The Neumann gap of a polyomino of 24 squares

· · A · · · · ·
· B C · · D · ·
· · E F · G · ·
H I J K L M N O
P Q R S T U V ·
· · · W X · · ·

With ∂ψ/∂n = 0 on the boundary of these 24 unit squares, the continuum −∇² has λ₁ = 0. Bound λ₂. Where is its eigenfunction steepest?

Bounds are rounded outwards (lower ones down, upper ones up). Widths come from the printed bounds.

Let m be the mean of ψ on a square. Over adjacent pairs, Σ(m − m′)² ≤ ∫|∇ψ|², and the variance within the squares is at most ∫|∇ψ|²/π². Adding the variances between and within them gives 1/λ₂ ≤ 1/a + 1/π², where a is the gap of the squares' graph Laplacian.

Dropping EJ, HP, IQ, JR, LT, MU, NV and WX leaves a tree. Join every pair of squares by its path. By Cauchy–Schwarz, 24/a is at most the largest total length of the paths through one link.

link | smaller side | sizes | each side's summed distances to it | total length
KS | PQRSTUVWX | 9, 15 | 15, 37 | 9×15 + 15×15 + 9×37 = 693
KL | DGLMNO | 6, 18 | 11, 44 | 6×18 + 18×11 + 6×44 = 570
LM | DGMNO | 5, 19 | 6, 62 | 5×19 + 19×6 + 5×62 = 519
FK | ABCEF | 5, 19 | 9, 47 | 5×19 + 19×9 + 5×47 = 501
EF | ABCE | 4, 20 | 5, 66 | 4×20 + 20×5 + 4×66 = 444
ST | TUVX | 4, 20 | 4, 59 | 4×20 + 20×4 + 4×59 = 396
CE | ABC | 3, 21 | 2, 86 | 3×21 + 21×2 + 3×86 = 363
RS | PQR | 3, 21 | 3, 61 | 3×21 + 21×3 + 3×61 = 309
JK | HIJ | 3, 21 | 3, 55 | 3×21 + 21×3 + 3×55 = 291
GM | DG | 2, 22 | 1, 84 | 2×22 + 22×1 + 2×84 = 234
MN | NO | 2, 22 | 1, 84 | 2×22 + 22×1 + 2×84 = 234
QR | PQ | 2, 22 | 1, 82 | 2×22 + 22×1 + 2×82 = 230
TU | UV | 2, 22 | 1, 80 | 2×22 + 22×1 + 2×80 = 226
IJ | HI | 2, 22 | 1, 76 | 2×22 + 22×1 + 2×76 = 218
AC | A | 1, 23 | 0, 108 | 23 + 108 = 131
BC | B | 1, 23 | 0, 108 | 23 + 108 = 131
DG | D | 1, 23 | 0, 106 | 23 + 106 = 129
NO | O | 1, 23 | 0, 106 | 23 + 106 = 129
PQ | P | 1, 23 | 0, 104 | 23 + 104 = 127
UV | V | 1, 23 | 0, 102 | 23 + 102 = 125
HI | H | 1, 23 | 0, 98 | 23 + 98 = 121
TX | X | 1, 23 | 0, 82 | 23 + 82 = 105
SW | W | 1, 23 | 0, 66 | 23 + 66 = 89

So a ≥ 8/231 and λ₂ ≥ 0.0345. The full Laplacian has the diagonal (1, 1, 3, 1, 3, 2, 2, 2, 3, 4, 4, 3, 4, 3, 1, 2, 3, 3, 4, 4, 3, 2, 2, 2). With 0.119 taken off it, the pivots are 0.881, 0.881, 0.611, 0.881, 1.24, 1.08, 0.746, 1.88, 2.35, 2.05, 1.47, 2.20, 2.09, 2.40, 0.465, 1.17, 0.705, −3.01, 6.05, 3.47, 1.88, 0.088, 1.71, 0.155. Only R's is negative, so a > 0.119 and λ₂ ≥ 0.117. From above, try a bilinear ψ with these corner values:

  ·   · −23 −23   ·   ·   ·   ·   ·
  · −21 −21 −21   ·  24  24   ·   ·
  · −21 −18 −14  −9  22  22   ·   ·
−15 −14 −12  −9  −2  15  19  23  24
−15 −14 −11  −5   3  11  18  22  24
−15 −14 −10  −2   4   9  17  20   ·
  ·   ·   ·   3   4   5   ·   ·   ·

Summed from A to X, ∫|∇ψ|² = (24 + 36 + 190 + 24 + 256 + 436 + 190 + 6 + 40 + 168 + 460 + 1020 + 228 + 102 + 16 + 6 + 76 + 322 + 322 + 264 + 352 + 88 + 136 + 94)/6 = 2428/3, ∫ψ² = (17436 + 14778 + 12412 + 19056 + 6448 + 2818 + 13780 + 7572 + 5872 + 3162 + 610 + 2130 + 9042 + 15180 + 19468 + 7572 + 5440 + 1924 + 160 + 1770 + 6982 + 13384 + 244 + 1132)/36 = 47093/9 and ∫ψ = 1/4. Without its mean, ψ gives λ₂ ≤ 0.155. On triangles of diameter h, Crouzeix–Raviart elements with Liu's correction, and conforming linear ones, give these lower and upper bounds:

h | edges | lower | upper | width/upper | time
1 | 161 | 0.128 | 0.157 | 18% | 9 ms
1/2 | 610 | 0.135 | 0.147 | 8.2% | 20 ms
1/4 | 2372 | 0.1387 | 0.1432 | 3.1% | 40 ms
1/8 | 9352 | 0.1400 | 0.1419 | 1.3% | 0.4 s (also bounding λ₃ to λ₆)

As the last mesh also gives λ₃ ≥ 0.254, the level is simple. An accurate trial state spends these percentages of its kinetic energy in each square, uncertified (rounding makes the sum 99%):

 ·  · <1  ·  ·  ·  ·  ·
 ·  1  5  ·  · <1  ·  ·
 ·  ·  7  7  ·  4  ·  ·
<1  1  4 11 17  7  2 <1
<1  2  6  7  7  6  1  ·
 ·  ·  ·  2  2  ·  ·  ·

E, K and L take 35% of it, on 13% of the area.